The spin of four strongly repelling electrons on a pentagonal prism

The 10 sites have one orbital each, and the 15 bonds are 1–2–3–4–5, 6–7–8–9–10, 1–5, 1–6, 2–7, 3–8, 4–9, 5–10 and 6–10. The Hamiltonian is H = −t Σ hᵢⱼ + U Σ nᵢ↑nᵢ↓, where hᵢⱼ = Σσ (c†ᵢσ cⱼσ + h.c.) hops along a bond. Here t = −1, so energies are in units of |t|.

This finite Hubbard model holds four electrons, and E(S) is its lowest energy with total spin S. Which spin does the ground state have at large U, and from which U on can that be proved?

Each U that suffices for the proof is rounded up (after a tiny safety margin that can shift even round values), as are bounds marked ≤. Ratios come from the printed numbers.

The one-electron levels are −2.61803 (twice), −0.61803 (twice), −0.38197 (twice), 1, 1.61803 (twice) and 3. The fully polarized state fills the lowest four, for an energy of −6.4721 at any U. Let T be the hopping, P project on states with no doubly occupied site, and Q = 1 − P. At U = ∞ only PTP is left.

S | multiplets in P | in Q | lowest of T | lowest of PTP
0 | 420 | 405 | −10.4721 | −8.1380
1 | 630 | 360 | −8.4721 | −7.4455
2 | 210 | 0 | −6.4721 | −6.4721

The singlet wins at U = ∞, and since that state feels no repulsion, its energy E* ≈ −8.1380 is an upper bound at every U. For another spin, let γ be the height of PTP above E*, and κ the depth of T below E*, so that Q(H − E*)Q ≥ U − κ. With B = QTP, the Schur complement shows that this spin lies above E* once U > κ + ‖B(PTP − E*)⁻¹B†‖, and more crudely once U > κ + ‖B‖²/γ. For S = 1 the crude value is about 0.3341 + 13.55/0.6925. Keeping all of QHQ gives the exact U at which the spin passes E*. Each value is rounded up and verified (1.1 s in all), and covers every larger U. S = 2 has no states in Q, and stays above E*.

S | κ | γ | ‖B‖² | U that suffices: crude | with the resolvent | with all of QHQ
1 | 0.3341 | 0.6925 | 13.55 | 20.0 | 7.4 | 2.31

So the ground state is a singlet for every U ≥ 2.31. The crude test asks for 8.7 times that, and the resolvent for 3.2 times. The singlet's own energy is lower at finite U, and an upper bound found at one U holds for all smaller U. Using it in place of E* extends the proof a step at a time.

from U | E(0) ≤ | first other spin to reach it | proved down to U
2.31 | −9.7689 | none | 0

Together these prove S = 0 for all U ≥ 0. Uncertified values of E(S) − E*, for the spins that depend on U, are:

U | S = 0 | S = 1
0.5 | −2.146 | −0.241
1 | −1.980 | −0.162
2 | −1.704 | −0.033
5 | −1.171 | 0.203
10 | −0.749 | 0.380

Other electron numbers N < 10 go the same way, where no spin has over 2600 multiplets.

N | E* | other S | κ | γ | ‖B‖² | U with the resolvent | with all of QHQ
2 | −5.2361 (S = 1) | 0 | 0.0000 | 0.4320 | 12.00 | 5.24 | 0.01
3 | −6.8113 (S = 1/2) | 3/2 | −0.9572 | 0.9572 | 0.00 | 0 | 0